Local energies for the Bose–Hubbard model on an octahedron

The bonds ⟨ij⟩ are 1–2, 1–3, 1–4, 1–5, 2–3, 2–4, 2–6, 3–5, 3–6, 4–5, 4–6, 5–6. N bosons have H = −Σ t(bᵢ†bⱼ + bⱼ†bᵢ) + Σ U nᵢ(nᵢ − 1)/2. Enclose the lowest eigenvalue E₀ for
  N = 4; t = 1; U = 12

Bounds are rounded outwards (lower ones down, upper ones up). Percentages come from the rounded numbers as printed.

Use the symmetric wavefunction ψ of the N positions, labelled by the sites' occupations. A hop from a site with n bosons then carries a factor n. No off-diagonal element is positive, so by Perron–Frobenius some ground state is nonnegative and has every symmetry. Up to the site permutations (1 2 3 6 5 4), (1 6) and (1 2 6 5), the amplitudes (with their weights) are ψ₁ on 400000 (6), ψ₂ on 310000 (96), ψ₃ on 300001 (24), ψ₄ on 220000 (72), ψ₅ on 211000 (288), ψ₆ on 210010 (144), ψ₇ on 210001 (288), ψ₈ on 200002 (18), ψ₉ on 111100 (288), ψ₁₀ on 110011 (72). The weight w counts the configurations that share an amplitude, times N!/Π nᵢ!. H is symmetric for the squared norm Σ wψ², and ⟨H⟩ = Σ wψ(Hψ)/Σ wψ². On the amplitudes, H acts as
  (Hψ)₁ = 72ψ₁ − 16ψ₂
  (Hψ)₂ = −ψ₁ + 34ψ₂ − ψ₃ − 3ψ₄ − 6ψ₅ − 3ψ₆
  (Hψ)₃ = −4ψ₂ + 36ψ₃ − 12ψ₇
  (Hψ)₄ = −4ψ₂ + 24ψ₄ − 8ψ₅ − 4ψ₇
  (Hψ)₅ = −2ψ₂ − 2ψ₄ + 8ψ₅ − 2ψ₆ − 2ψ₇ − 4ψ₉
  (Hψ)₆ = −2ψ₂ − 4ψ₅ + 12ψ₆ − 6ψ₇ − 4ψ₉
  (Hψ)₇ = −ψ₃ − ψ₄ − 2ψ₅ − 3ψ₆ + 10ψ₇ − ψ₈ − 4ψ₉ − 2ψ₁₀
  (Hψ)₈ = −16ψ₇ + 24ψ₈
  (Hψ)₉ = −4ψ₅ − 2ψ₆ − 4ψ₇ − 4ψ₉ − 2ψ₁₀
  (Hψ)₁₀ = −8ψ₇ − 8ψ₉
The row sums are 56, 20, 20, 8, −4, −4, −4, 8, −16, −16, so E₀ ≥ −16 (Gershgorin).

For any positive ψ, the lowest level is a weighted average of the entry-by-entry ratios Hψ/ψ, as the overlap of ψ with that nonnegative ground state shows. So the least ratio is a lower bound (Barta), while ⟨H⟩ is an upper bound. ψ = (1, 1, 1, 1, 2, 2, 2, 1, 4, 5) gives Hψ = (56, 11, 8, −4, −12, −14, −19, −8, −46, −48), with ratios 56, 11, 8, −4, −6, −7, −9.5, −8, −11.5, −9.6. The least gives E₀ ≥ −23/2 = −11.5, and ⟨H⟩ = (336 + 1056 + 192 − 288 − 6912 − 4032 − 10944 − 144 − 52992 − 17280)/(6 + 96 + 24 + 72 + 1152 + 576 + 1152 + 18 + 4608 + 1800) = −316/33 ≤ −9.5757.

ψ = (1, 2, 2, 3, 6, 6, 7, 4, 16, 18) gives Hψ = (40, 2, −20, −12, −52, −62, −69, −16, −164, −184), with ratios of about 40, 1, −10, −4, −8.67, −10.33, −9.86, −4, −10.25, −10.22. The least gives E₀ ≥ −31/3 ≥ −10.3334, and ⟨H⟩ = (240 + 384 − 960 − 2592 − 89856 − 53568 − 139104 − 1152 − 755712 − 238464)/(6 + 384 + 96 + 648 + 10368 + 5184 + 14112 + 288 + 73728 + 23328) ≤ −9.9950.

Hence −10.3334 ≤ E₀ ≤ −9.9950, a gap of 3.4% of the trial energy's depth below the best unsymmetrized configuration (at 0). Numerically (uncertified) E₀ ≈ −10.0315, so the lower bound has 89% of the slack.